One qubit and two modes with transverse coupling

With Pauli matrices X, Y, Z and untruncated oscillators a and b, in units of a's quantum,
H = 1.5Z + a†a + 1.5b†b + 0.5X(a + a†) + 0.4X(b + b†).
Bound the ground energy E from below, by sums of squares and by constraints on the ground state's moments.

Bounds are rounded outwards (lower ones down, upper ones up). Gaps and percentages come from the printed numbers, unless stated otherwise.

H is real and commutes with Z(−1)^(a†a + b†b). A Ritz state with up to 6 quanta gives E ≤ −1.60469214, which is S ≈ 0.105 below the uncoupled level at −1.500. Dropping the squares A†A with A = 0.5X + a and 1.5A†A with A = (4/15)X + b leaves −107/300 + 1.5Z, so E ≥ −1.8567, a gap of 2.4 S.

Any other squares A†A may be dropped too, if what remains acts on the qubit alone. Letting A combine a, a†, b, b† and qubit operators of the same symmetry gives −1.6091, closing 98% of that gap. Further terms in A, the best pair first:
Za and Za†: −1.60570, 99.6% closed (in their place, the pair with Zb would reach about −1.60698).

Pruned and rounded, such a certificate is H = R + Σ Qᵢⱼvᵢ†vⱼ, with Q positive semidefinite and given by its lower triangle:
v = (X, iY, a, b, b†, Za, Za†),
Q = [0.75; −0.75, 0.785; 0.001, 0, 0.003; 0.274, −0.127, 0, 1.476; 0.126, −0.127, 0, 0, 0.024; −0.18, 0.318, 0, 0.034, −0.006, 0.947; −0.18, 0.181, 0, 0.006, −0.034, 0, 0.05].
Expanding reproduces H's terms with oscillators, here up to adjoints:
Xa: 0.001 + 0.318 + 0.181 = 0.5
Xb: 0.274 + 0.126 = 0.4
a†a: 0.003 + 0.947 + 0.05 = 1
b†b: 1.476 + 0.024 = 1.5
iYa: 0.18 − 0.18 = 0
iYb: 0.127 − 0.127 = 0
Zab: 0.006 − 0.006 = 0
Zb†a: 0.034 − 0.034 = 0
What remains is R = −1.609, so E ≥ −1.609. This short version closes 98% of the first gap.

Allowing every A that is linear in the oscillators is the same as minimizing ⟨H⟩ over moments of degree 2 with all ⟨A†A⟩ ≥ 0, and gives −1.60494. An eigenstate also has ⟨[H, O]⟩ = 0, which that optimum violates. Of the most violated cases, these four gain most, with shares from unrounded bounds:
[H, Xa] = −0.5 − Xa + 3iYa has the mean 0.0019. Imposed alone, it closes under 1% of what is left.
[H, iYa] = −0.5Z + 3Xa − iYa − Za² − Za†a − 0.8(Zab + Zb†a) has the mean 0.0019. Imposed alone, it closes under 1% of what is left.
[H, Xb] = −0.4 − 1.5Xb + 3iYb has the mean 0.0012. Imposed alone, it closes under 1% of what is left.
[H, iYb] = −0.4Z + 3Xb − 1.5iYb − Zab − Za†b − 0.8(Zb² + Zb†b) has the mean 0.0012. Imposed alone, it closes under 1% of what is left.
A ground state has ⟨O†[H, O]⟩ ≥ 0 as well, since O cannot lower its energy. The cases that limit the fourth moments are
O = a²: ⟨Xa†²a + 2a†²a²⟩ ≤ 0.
O = ab: ⟨0.4Xa†b†a + 0.5Xa†b†b + 2.5a†b†ab⟩ ≤ 0.
O = b²: ⟨0.8Xb†²b + 3b†²b²⟩ ≤ 0.

In the table O runs over the products whose commutator fits the degree, and ⟨Oᵢ†[H, Oⱼ]⟩ is a positive matrix.
constraints | moments | lower bound | gap/S | time
degree 2: squares | 17 | −1.60494 | 0.0024 | 10 ms
and [H, O] | 17 | −1.60482 | 0.0012 | 10 ms
and O†[H, O] | 17 | −1.60482 | 0.0012 | 20 ms
degree 4: squares alone | 75 | −1.60494 | 0.0024 | 40 ms
and O†[H, O] for O = a², ab, b² | 75 | −1.60469270 | 5.3e-6 | 40 ms
and [H, O] | 75 | −1.60469239 | 2.4e-6 | 40 ms
and O†[H, O] | 75 | −1.60469215 | 9.5e-8 | 70 ms
Squares of degree 4 alone gain nothing, as their quartic terms cannot cancel. The solver's residuals are bounded with the ground state's ‖aᵏψ‖ ≤ 0.5ᵏ and ‖bᵏψ‖ ≤ (4/15)ᵏ, which follow from taking those powers for O. Maximizing ⟨H⟩ under the last row's constraints gives E ≤ −1.6046921 with no trial state.

With ⟨H⟩ held below the Ritz bound, the sixth row encloses these moments of the equal mixture of ground states:
moment | first row's optimum (uncertified) | proved
⟨Z⟩ | −0.947 | [−0.9477, −0.9476]
⟨Xa⟩ | −0.146 | [−0.1446, −0.1445]
⟨Xb⟩ | −0.100 | [−0.0994, −0.0993]
⟨a²⟩ | 0.073 | [0.0722, 0.0723]
⟨a†a⟩ | 0.025 | [0.0243, 0.0244]
⟨b†b⟩ | 0.011 | [0.0109, 0.0110]